Lower bounds from smaller clusters, for charges (+3, +1, −1, −1, −2) of masses (10, 2, 2, 2, 1)

Five point charges move in continuous three-dimensional space, with H = Σ pᵢ²/2mᵢ + Σᵢ<ⱼ qᵢqⱼ/rᵢⱼ and ħ = 1. Particles 1 to 5 have charges +3, +1, −1, −1, −2 and masses 10, 2, 2, 2, 1. E is the bottom of the spectrum, at zero total momentum, with identical particles symmetric in space. Labels such as 13 name groups of particles. Bound E by splitting H.

Bounds are rounded outwards (lower ones down, upper ones up). Gaps, and percentages of them, come from the printed numbers.

If H is split into pieces, E is at least the sum of their ground energies. An attraction −g/r with kinetic energy νk²/2, where the momentum k is conjugate to the separation, has the ground energy −g²/(2ν). An isolated pair has ν = 1/mᵢ + 1/mⱼ:
attracting pairs | g | ν | energy alone
13, 14 | 3 | 0.6 | −7.5
15 | 6 | 1.1 | −16.36
23, 24 | 1 | 1 | −0.5
25 | 2 | 1.5 | −4/3

Drop the repulsions (12, 34, 35, 45) and divide each particle's kinetic energy equally among its attractions. Rounded down, the pairs get ν₁₃ = ν₁₄ = 0.2833; ν₁₅ = 8/15; ν₂₃ = ν₂₄ = 5/12; ν₂₅ = 2/3, so E ≥ −½[2 × 9/0.2833 + 36/(8/15) + 2 × 1/(5/12) + 4/(2/3)] ≥ −70.919. Better, particle 1 gives 0.34 to 13, 0.34 to 14 and 0.32 to 15; 2 gives 0.23 to 23, 0.23 to 24 and 0.54 to 25; 3 gives 0.91 to 13 and 0.09 to 23; 4 gives 0.91 to 14 and 0.09 to 24; 5 gives 0.94 to 15 and 0.06 to 25. Then ν₁₃ = ν₁₄ = 0.489; ν₁₅ = 0.972; ν₂₃ = ν₂₄ = 0.16; ν₂₅ = 0.33, and E ≥ −½[2 × 9/0.489 + 36/0.972 + 2 × 1/0.16 + 4/0.33] ≥ −49.235.

At zero total momentum p₁ can be eliminated, and any combination Σcₙpₙ with cⱼ − cᵢ = 1 (and c₁ = 0) is conjugate to the separation of i and j. A semidefinite program picks
k₁₃ = 0.197p₂ + p₃ + 0.091p₄ + 0.063p₅, ν₁₃ = 0.554
k₁₄ = 0.197p₂ + 0.091p₃ + p₄ + 0.063p₅, ν₁₄ = 0.554
k₁₅ = 0.183p₂ + 0.072p₃ + 0.072p₄ + p₅, ν₁₅ = 1.04
k₂₃ = −0.663p₂ + 0.337p₃ − 0.044p₄ − 0.041p₅, ν₂₃ = 0.285
k₂₄ = −0.663p₂ − 0.044p₃ + 0.337p₄ − 0.041p₅, ν₂₄ = 0.285
k₂₅ = −0.692p₂ − 0.057p₃ − 0.057p₄ + 0.308p₅, ν₂₅ = 0.564
To three decimals, Σνk² is 0.598p₂² + 0.599p₃² + 0.599p₄² + 1.099p₅² + 0.199p₂·p₃ + 0.199p₂·p₄ + 0.199p₂·p₅ + 0.199p₃·p₄ + 0.199p₃·p₅ + 0.199p₄·p₅, and twice the kinetic energy is 0.6p₂² + 0.6p₃² + 0.6p₄² + 1.1p₅² + 0.2p₂·p₃ + 0.2p₂·p₄ + 0.2p₂·p₅ + 0.2p₃·p₄ + 0.2p₃·p₅ + 0.2p₄·p₅. Unrounded, the latter minus the former is positive semidefinite. So E ≥ −½[2 × 9/0.554 + 36/1.04 + 2 × 1/0.285 + 4/0.564] ≥ −40.609.

A triple can also keep part of a repulsion. Each takes a positive part of the kinetic form, which fixes its three ν (rounded here, with their shares of the isolated values; the rest of each is spent in triples that lack that pair). Its energy is at least inf (hφ)/φ for its Hamiltonian h and any φ > 0 (Barta). Here log φ is a polynomial of 255 terms in compactified distances, and Bernstein expansions verify the infimum. With optimized shares:
134: potential −0.75/r₁₃ − 0.75/r₁₄ + 0.82/r₃₄, with ν₁₃ = 0.1628 (27%), ν₁₄ = 0.1628 (27%), ν₃₄ = 0.1137 (11%). Its pair 13 alone would have −1.728, and the triple is above −1.7488.
135 (and likewise 145): potential −1.95/r₁₃ − 2.28/r₁₅ + 2/r₃₅, with ν₁₃ = 0.3448 (57%), ν₁₅ = 0.4039 (37%), ν₃₅ = 0.5196 (35%). Its pair 15 alone would have −6.435, and the triple is above −6.5391.
234: potential −0.34/r₂₃ − 0.34/r₂₄ + 0.18/r₃₄, with ν₂₃ = 0.2598 (26%), ν₂₄ = 0.2598 (26%), ν₃₄ = 0.0017 (0.17%). Its pair 23 alone would have −0.2225, and the triple is above −0.3999.
123 (and likewise 124): potential −0.3/r₁₃ − 0.66/r₂₃ + 0.465/r₁₂, with ν₁₃ = 0.08939 (15%), ν₂₃ = 0.32211 (32%), ν₁₂ = 0.08650 (14%). Its pair 23 alone would have −0.6762, and the triple is above −0.6849.
125: potential −1.44/r₁₅ − 2/r₂₅ + 2.07/r₁₂, with ν₁₅ = 0.2920 (27%), ν₂₅ = 0.5771 (38%), ν₁₂ = 0.0823 (14%). Its pair 15 alone would have −3.551, and the triple is above −3.5796.
No attraction goes to 235 or 245. So E ≥ −1.7488 − 2 × 6.5391 − 0.3999 − 2 × 0.6849 − 3.5796 ≥ −20.177.

From above, 300 correlated Gaussians give E ≤ −18.967, in ball arithmetic. Relative to that energy:
pieces | E ≥ | gap | seconds
pairs, equal shares | −70.919 | 274% | –
pairs, tuned shares | −49.235 | 160% | –
pairs, mixed momenta | −40.609 | 114% | 0.04
triples | −20.177 | 6.4% | 120
Thus −20.177 ≤ E ≤ −18.967, from the row for triples. Triples close 94% of the gap that pairs leave.

The rest is uncertified. The triples' own trial energies add up to −20.024, so up to about 13% of their gap comes from bounding them, and the rest from the splitting. With the repulsions dropped, the best triples would give about −39.7. In the Gaussian state the repulsion is 2.75 (12), 1.41 (34) and 7.64 (35, 45), or 55% of the pairs' gap of 21.642. Each triple's mean in that state exceeds its bound. The last column is the loss, relative to |E|, of the best splitting without that triple and its copies.
triple | mean | excess, over all copies | loss without it
134 | −1.5939 | 0.1549 | 5.0%
135 (×2) | −6.3026 | 0.4730 | 47%
234 | −0.2355 | 0.1644 | 0.79%
123 (×2) | −0.5711 | 0.2276 | 5.8%
125 | −3.3904 | 0.1892 | 16%

The relaxations' optimal ⟨1/r⟩, beside the Gaussian state's:
pairs | coupling | pairs' optimum | triples' optimum | Gaussians
12 | +3 | dropped | 1.0 | 0.918
13, 14 | −3 | 5.42 | 2.9 | 2.75
15 | −6 | 5.77 | 4.7 | 4.91
23, 24 | −1 | 3.51 | 1.4 | 0.976
25 | −2 | 3.55 | 1.2 | 0.930
34 | +1 | dropped | 1.1 | 1.41
35, 45 | +2 | dropped | 1.6 | 1.91